The spectral gap from a supersymmetric partner

(a) On the line let W = −e^(−2x) + (3/2)e^(−x) + 6 and H₋ = −d²/dx² + W² − W′. Bound the gap Δ above its ground state.
(b) As in (a), with W = −e^(−2x) + 2e^(−x) + 6.

Bounds are rounded outwards (lower ones down, upper ones up). Percentages come from the rounded numbers as printed.

(a) With Q = d/dx + W, H₋ = Q†Q annihilates the normalizable exp(−∫W). QQ† has the same spectrum without that zero, so Δ is the lowest level of H = QQ† = −d²/dx² + V, with V = W² + W′. Put y = e^(−x) > 0, so that y′ = −y and V = y⁴ − 3y³ − 31y²/4 + 33y/2 + 36.

The Bakry–Émery bound Δ ≥ inf 2W′ says nothing, as 2W′ = 4y² − 3y gets down to about −0.56.

For real w(x), integrating ‖ψ′ + wψ‖² by parts gives H = A†A + U, with A = d/dx + w and U = V + w′ − w². As A†A ≥ 0, Δ ≥ inf U, and a number lies under U if the difference can be written with no negative term.

With w = ay², U = (1 − a²)y⁴ − 3y³ − (2a + 31/4)y² + 33y/2 + 36, and inf U is largest near a = −0.106. For w = −y²/5,
  w′ = 2y²/5 and w² = y⁴/25
  U = 24y⁴/25 − 3y³ − 147y²/20 + 33y/2 + 36
  U − 63/4 = 24y⁴/25 − 3y³ − 147y²/20 + 33y/2 + 81/4 = (y − 25/8)²(24y²/25 + 3y + 603/320) + (9/64)(y − 29/8)² ≥ 0
so Δ ≥ 63/4 = 15.75.

With w = by² + ay, U = (1 − b²)y⁴ − (2ab + 3)y³ − (a² + 2b + 31/4)y² + (33/2 − a)y + 36, and inf U is largest near a = 2.75 and b = −1.00. For w = 8y/3 − y²,
  w′ = 2y² − 8y/3 and w² = y⁴ − 16y³/3 + 64y²/9
  U = 7y³/3 − 463y²/36 + 83y/6 + 36
  U − 74/3 = 7y³/3 − 463y²/36 + 83y/6 + 34/3 = (y − 3)²(7y/3 + 29/36) + (1/3)(y − 7/2)² ≥ 0
so Δ ≥ 74/3 > 24.66.

With w = ky² + by + a, U = (1 − k²)y⁴ − (2bk + 3)y³ − (2ak + b² + 2k + 31/4)y² + (−2ab − b + 33/2)y + 36 − a², and inf U is largest near a = 2.87, b = 1.77 and k = −1.00. For w = −y² + 9y/5 + 14/5,
  w′ = 2y² − 9y/5 and w² = y⁴ − 18y³/5 − 59y²/25 + 252y/25 + 196/25
  U = 3y³/5 − 339y²/100 + 231y/50 + 704/25
  U − 692/25 = 3y³/5 − 339y²/100 + 231y/50 + 12/25 = (y − 23/8)²(3y/5 + 21/800) + (27/800)(y − 67/24)² ≥ 0
so Δ ≥ 692/25 = 27.68.

No orthogonality is needed for an upper bound on the partner. Take ψ = φ = y e^(−10y), so that ψ′/φ = 10y − 1. Averaging over the normalized φ², ⟨yⁿ⁺¹⟩/⟨yⁿ⟩ = (n + 2)/20, so ⟨y⟩ = 1/10, ⟨y²⟩ = 3/200, ⟨y³⟩ = 3/1000 and ⟨y⁴⟩ = 3/4000. Then
  kinetic = ⟨100y² − 20y + 1⟩ = 3/2 − 2 + 1 = 1/2
  potential = ⟨y⁴ − 3y³ − 31y²/4 + 33y/2 + 36⟩ = 3/4000 − 9/1000 − 93/800 + 33/20 + 36 = 75051/2000
and Δ ≤ 1/2 + 75051/2000 = 76051/2000 < 38.03.

So 27.68 ≤ Δ ≤ 38.03, a gap of 37% of Δ itself. Numerically (uncertified) Δ ≈ 28.273. On the same scale the lower bounds 15.75, 24.66 and 27.68 miss it by 44%, 13% and 2.1%, and the upper by 35%.

(b) Put y = e^(−x) > 0, so that y′ = −y and V = y⁴ − 4y³ − 6y² + 22y + 36.

The Bakry–Émery bound Δ ≥ inf 2W′ says nothing, as 2W′ = 4y² − 4y gets down to about −1.0.

With w = by² + ay, U = (1 − b²)y⁴ − (2ab + 4)y³ − (a² + 2b + 6)y² + (22 − a)y + 36, and inf U is largest near a = 3.09 and b = −1.00. For w = 3y − y²,
  w′ = 2y² − 3y and w² = y⁴ − 6y³ + 9y²
  U = 2y³ − 13y² + 19y + 36
  U − 173/6 = 2y³ − 13y² + 19y + 43/6 = 2y(y − 17/5)² + (3/5)(y − 103/30)² + 47/500 ≥ 0
so Δ ≥ 173/6 > 28.83.

With w = ky² + by + a, U = (1 − k²)y⁴ − (2bk + 4)y³ − (2ak + b² + 2k + 6)y² + (−2ab − b + 22)y + 36 − a², and inf U is largest near a = 2.16, b = 2.43 and k = −1.00. For w = −y² + 29y/12 + 13/6,
  w′ = 2y² − 29y/12 and w² = y⁴ − 29y³/6 + 217y²/144 + 377y/36 + 169/36
  U = 5y³/6 − 793y²/144 + 82y/9 + 1127/36
  U − 1127/36 = 5y³/6 − 793y²/144 + 82y/9 = (5/6)y(y − 793/240)² + 911y/69120 ≥ 0
so Δ ≥ 1127/36 > 31.30.

Take ψ = φ = y^(27/2) e^(−9y/2), so that ψ′/φ = 9y/2 − 27/2. Averaging over the normalized φ², ⟨yⁿ⁺¹⟩/⟨yⁿ⟩ = (n + 27)/9, so ⟨y⟩ = 3, ⟨y²⟩ = 28/3, ⟨y³⟩ = 812/27 and ⟨y⁴⟩ = 8120/81. Then
  kinetic = ⟨81y²/4 − 243y/2 + 729/4⟩ = 189 − 729/2 + 729/4 = 27/4
  potential = ⟨y⁴ − 4y³ − 6y² + 22y + 36⟩ = 8120/81 − 3248/27 − 56 + 66 + 36 = 2102/81
and Δ ≤ 27/4 + 2102/81 = 10595/324 < 32.71.

So 31.30 ≤ Δ ≤ 32.71, a gap of 4.4% of Δ itself. Numerically (uncertified) Δ ≈ 32.376. On the same scale the lower bounds 28.83 and 31.30 miss it by 11% and 3.3%, and the upper by 1.0%.